14 spin-polarized fermions on Haldane's sphere at 2l = 25 with dipolar repulsion

N = 14 spin-polarized fermions share the 26 orbitals of one Landau level on a sphere, a finite shell with l = 25/2. That is one flux quantum below the value 2l = 2 N − 2 of the composite-fermion liquid ν = 1/2 state. With n_m the number of pairs of angular momentum 2l − m (m odd), and Haldane's pseudopotentials V_m as coefficients,
H = 2.4388 n₁ + 0.3242 n₃ + 0.1512 n₅ + 0.0953 n₇ + 0.0692 n₉ + 0.0547 n₁₁ + 0.0457 n₁₃ + 0.0399 n₁₅ + 0.0359 n₁₇ + 0.0332 n₁₉ + 0.0315 n₂₁ + 0.0304 n₂₃ + 0.03 n₂₅.
These are the rounded values for 10/r³ in the n = 0 Landau level, with r the chord in magnetic lengths ℓ and radius √(25/2). There is no neutralizing background. Bound the ground-state energy E.

Bounds are rounded outwards (lower ones down, upper ones up), and the certificate's constant down. Gaps come from the printed numbers.

The 13 numbers n_m ≥ 0 sum to 91. Spread evenly over the pair states they give 42.33, the mean energy of all 9,657,700 states. The occupations 10001111110000001111110001 of the L_z orbitals give E ≤ 33.16. An unrestricted determinant (0.1 s) gives E ≤ 31.60. The best vector in 194,668 occupation states (31 s) gives E ≤ 28.25. Gaps to the best upper bound are given as shares of the 14.08 gained below that mean.

Minimizing ⟨H⟩ over mean n_m, under conditions that every state obeys, bounds E from below. The rank-k density multipole has the square G_k = 14 + 2 Σ R_k(m) n_m ≥ 0, where the 6j symbol in R_k(m) = 26(−1)^m{25/2 25/2 25−m; 25/2 25/2 k} makes it a polynomial in x = (25 − m)(26 − m)/337.5 − 1: R₁ = x, R₂ = (675 x² + 2 x − 225)/448. The twelve holes form h_m = n_m − (1/13) w_m ≥ 0 pairs in a channel of w_m states, so n₁ ≥ 49/13, n₃ ≥ 45/13, n₅ ≥ 41/13 and so on.
With G₁ alone, the minimum 7.63 has n₇ = 51.4 and n₉ = 39.6, where R₁ ≈ 0.013, −0.194 and G₁ = 0. Dually, with rounded multipliers, every V_m ≥ 0.0936 + 0.1258 R₁, and Σ R_k n_m ≥ −7, so E ≥ 91·0.0936 − 7·0.1258 ≥ 7.63.
With G₁ and G₂ alone, the minimum 10.65 has n₅ = 795/13, n₇ ≈ 7.79 and n₂₅ = 419/19, where R₂ ≈ −0.411, −0.502, 1.000 and G₁ = G₂ = 0. Dually, again with rounded multipliers, every V_m ≥ 0.1400 + 0.2047 R₁ + 0.0946 R₂, so E ≥ 91·0.1400 − 7·0.2993 ≥ 10.64.
With G₁, …, G₃ alone, the minimum 14.37 has n₃ ≈ 30.22, n₅ ≈ 18.71, n₁₃ ≈ 12.46 and n₁₅ ≈ 29.61, where R₃ ≈ −0.442, −0.340, 0.423, 0.252 and G₁ = G₂ = G₃ = 0.
With G₁, …, G₄ alone, the minimum 15.96 has n₁ ≈ 0.431, n₃ ≈ 37.96, n₁₁ ≈ 38.69, n₁₃ ≈ 4.86 and n₂₅ ≈ 9.06, where R₄ ≈ −0.277, −0.315, −0.060, −0.341, 1.000 and G₁ = G₂ = G₃ = G₄ = 0.
Each row gives the bound, and the multipole that its minimum violates most, both from unrounded n_m.
conditions | E ≥ | gap | worst multipole | time
G_k, k ≤ 1 | 7.63 | 146% | G₂ = −73 | <1 ms
G_k, k ≤ 2 | 10.65 | 125% | G₃ = −72 | <1 ms
G_k, k ≤ 3 | 14.37 | 99% | G₄ = −33 | 1 ms
G_k, k ≤ 4 | 15.96 | 87% | G₁₁ = −44 | 2 ms
G_k, k ≤ 5 | 18.82 | 67% | G₁₁ = −11 | 2 ms
G_k, k ≤ 6 | 18.82 | 67% | G₁₁ = −11 | 3 ms
G_k, k ≤ 8 | 18.82 | 67% | G₁₁ = −11 | 4 ms
G_k, k ≤ 10 | 18.85 | 67% | G₁₁ = −11 | 5 ms
G_k, k ≤ 12 | 20.22 | 57% | G₁₃ = −8.7 | 5 ms
G_k, k ≤ 16 | 21.09 | 51% | G₂₂ = −1.6 | 9 ms
G_k, k ≤ 20 | 21.09 | 51% | G₂₂ = −1.6 | 10 ms
G_k, k ≤ 25 | 21.14 | 50% | all ≥ 0 | 20 ms
all G_k, holes | 21.73 | 46% | all ≥ 0 | 20 ms

A rounded certificate for the full linear program subtracts
0.236 G₁ + 0.198 G₂ + 0.108 G₃ + 0.033 G₄ + 0.001 G₁₀ + 0.005 G₁₁ + 0.001 G₁₂ + 0.001 G₁₄ + 1.663 h₁ + 0.011 h₇ + 0.007 h₁₇ + 0.005 h₁₉
from H, leaving the constant −1.8484 and pair energies ≥ 0.2583. So E ≥ 91·0.2583 − 1.8484 ≥ 21.65. The best trial state's excess of 6.60 over that sits, by unrounded values, in h₁ (86%), G₃ (4%) and G₂ (3%), with the other 7% in smaller terms. The unrounded certificate, which isn't printed, proves the stronger 21.73.

For cubic O, O†O + OO† has no three-body part, so it constrains the n_m too. Its positivity for O = a†a†a† (T1: 33 blocks up to 4×4, 40 ms) gives 24.30 (gap 28%). Adding O = a†a†a (T2: 37 blocks up to 13×13, 0.1 s) gives 26.73 (gap 11%). In all, 26.73 ≤ E ≤ 28.25, with the lower bound from the run with T2, whose own certificate isn't printed.

The mean n_m for m ≤ 19 at each optimum, and the structure factor from all the unrounded n_m (uncertified):
m | x | spread evenly | linear program | + T1, T2 | best trial
1 | 0.78 | 13.72 | 3.77 | 6.39 | 7.17
3 | 0.50 | 12.60 | 25.43 | 20.17 | 18.62
5 | 0.24 | 11.48 | 11.49 | 11.41 | 11.44
7 | 0.01 | 10.36 | 2.85 | 6.96 | 8.46
9 | −0.19 | 9.24 | 6.20 | 8.89 | 9.42
11 | −0.38 | 8.12 | 13.93 | 10.83 | 9.56
13 | −0.54 | 7.00 | 14.58 | 8.75 | 7.89
15 | −0.67 | 5.88 | 2.56 | 5.85 | 5.86
17 | −0.79 | 4.76 | 1.31 | 3.50 | 4.41
19 | −0.88 | 3.64 | 1.00 | 2.87 | 3.51
G_k/14 for k = 1, …, 12, linear program: 0, 0, 0, 0, 0.32, 3.13, 1.20, 0.42, 0.93, 0, 0, 0.
+ T1, T2: 0.00, 0.06, 0.15, 0.30, 0.63, 1.85, 1.08, 0.72, 0.50, 0.34, 0.21, 0.17.
Best trial: 0.02, 0.07, 0.19, 0.38, 0.77, 1.41, 1.10, 0.71, 0.51, 0.36, 0.27, 0.25.

Adding ⟨H⟩ ≤ 28.25 and extremizing each quantity proves that every ground state has 6.38 ≤ ⟨n₁⟩ ≤ 7.29, 17.07 ≤ ⟨n₃⟩ ≤ 20.51, 9.54 ≤ ⟨G₆⟩ ≤ 30.45 and G₁ ≤ 2.11. As L(L + 1) = 168.75 G₁, its angular momentum is L ≤ 18, out of a possible 84.